A one-dimensional cluster A₂B₂ with contact forces

The real line holds two bosons A of mass 1 and two bosons B of mass 3. H = Σpᵢ²/2mᵢ + Σgᵢⱼδ(xᵢ − xⱼ) over six pairs (ħ = 1), where g(AA) = −1, g(AB) = −3 and g(BB) = −2. Is A₂B₂ stable, and where is the bottom E of its spectrum?

Decimal bounds, including those on the margin of stability, are rounded outwards (lower ones down, upper ones up). Percentages come from the printed bounds.

A pair of reduced mass μ has the cusp exp(−κ|x|), with κ = −μg: κ(AA) = 1 × 1/2 = 1/2, κ(AB) = 3 × 3/4 = 9/4 and κ(BB) = 2 × 3/2 = 3. So A₂ is bound at −½ × 1/2 × 1 = −1/4, AB is bound at −½ × 9/4 × 3 = −27/8 and B₂ is bound at −½ × 3 × 2 = −3.

Hall–Post: the internal kinetic energy is the sum of the pairs' relative ones with weights (mᵢ + mⱼ)/8, and each weight divides that pair's energy. That gives E ≥ −(1/4)/(1/4) − 4 × (27/8)/(1/2) − 3/(3/4) = −32.

Barta: E is at least the least Hψ/ψ of any positive ψ. The product ψ of the six cusps cancels every δ, and decays in each gap at the rate a = Σκ of the pairs spanning it. With vᵢ = −∂ᵢ ln ψ/mᵢ, the four orderings up to reflection have
ordering | a | v | Hψ/ψ = −Σ½mv² | probability
AABB | 5, 9, 15/2 | −5, −4, 1/2, 5/2 | −25/2 − 8 − 3/8 − 75/8 = −121/4 | 32/107
ABAB | 5, 8, 15/2 | −5, −1, 1/2, 5/2 | −25/2 − 3/2 − 1/8 − 75/8 = −47/2 | 36/107
ABBA | 5, 8, 5 | −5, −1, 1, 5 | −25/2 − 3/2 − 3/2 − 25/2 = −28 | 27/107
BAAB | 15/2, 8, 15/2 | −5/2, −1/2, 1/2, 5/2 | −75/8 − 1/8 − 1/8 − 75/8 = −19 | 12/107
The least value, in AABB, proves E ≥ −121/4 = −30.2500. The probabilities go as 1/Πa, halved for ABBA and BAAB with no separate mirror image, and averaging gives E ≤ −2798/107 ≤ −26.1495.

The v need not be a gradient. Squaring ∂ᵢ + mᵢvᵢ proves E ≥ −max Σ½mv² whenever the separation speeds of two neighbours, before and after their exchange, add up to at least −2g: 2 for AA, 6 for AB and 4 for BB. The optimum rounds to this, with v reversed and negated in mirror images.
ordering | v | Σ½mv²
AABB | −4.66, −3.66, 0.39, 2.39 | 26.3519
ABAB | −4.9, −1.35, 0.6, 2.77 | 26.4281
ABBA | −4.83, −1, 1, 4.83 | 26.3289
BAAB | −2.95, −0.5, 0.5, 2.95 | 26.3575
In AABB, for instance, AA has 2 × 1 = 2, AB has 4.05 + 1.95 = 6 with ABAB and BB has 2 × 2 = 4. Hence E ≥ −26.4281.

For an upper bound, let the rate in a gap depend freely on the two groups that it separates: a = 4.9 for A–AB₂, 7.8 for B–A₂B, 8.6 for A₂–B₂ and 8.3 for AB–AB.
ordering | probability, rounded to sum to 1 | v | Σ½mv² | contacts Σga
AABB | 0.3139 | −4.9, −3.7, 4/15, 2.6 | 29.10 | −4.9 − 25.8 − 15.6 = −46.3
ABAB | 0.3252 | −4.9, −17/15, 0.5, 2.6 | 24.20 | −14.7 − 24.9 − 23.4 = −63
ABBA | 0.2588 | −4.9, −17/15, 17/15, 4.9 | 27.86 | −14.7 − 16.6 − 14.7 = −46
BAAB | 0.1021 | −2.6, −0.5, 0.5, 2.6 | 20.53 | −23.4 − 8.3 − 23.4 = −55.1
The unrounded entries give E ≤ −26.2428, and sums of 3, 8 and 24 such functions, with identical particles told apart and then symmetrized, give −26.2721, −26.2874 and −26.2923 (0.84 s).

Against E ≤ −26.2923, relative gaps are 22% for Hall–Post, 15% for Barta and 0.30% for the unrounded v, whose bound is −26.3700 (8 ms). Uncertified, the optimum's multipliers (and the trial state) give probability 0.312 (0.323) to ABAB, 0.334 (0.322) to AABB and 0.268 (0.261) to ABBA, the trial state's three likeliest orderings, while ⟨δ⟩ is 2.36 (2.36) for AA, 3.45 (3.42) for AB and 4.49 (4.58) for BB.

The same bound on the fragments gives thresholds of at least −13.2751 for A + AB₂, at least −8.1911 for B + A₂B, −27/4 for AB + AB and −13/4 for A₂ + B₂. So A₂B₂ is stable, by at least 13.0172, or about 50% of |E|.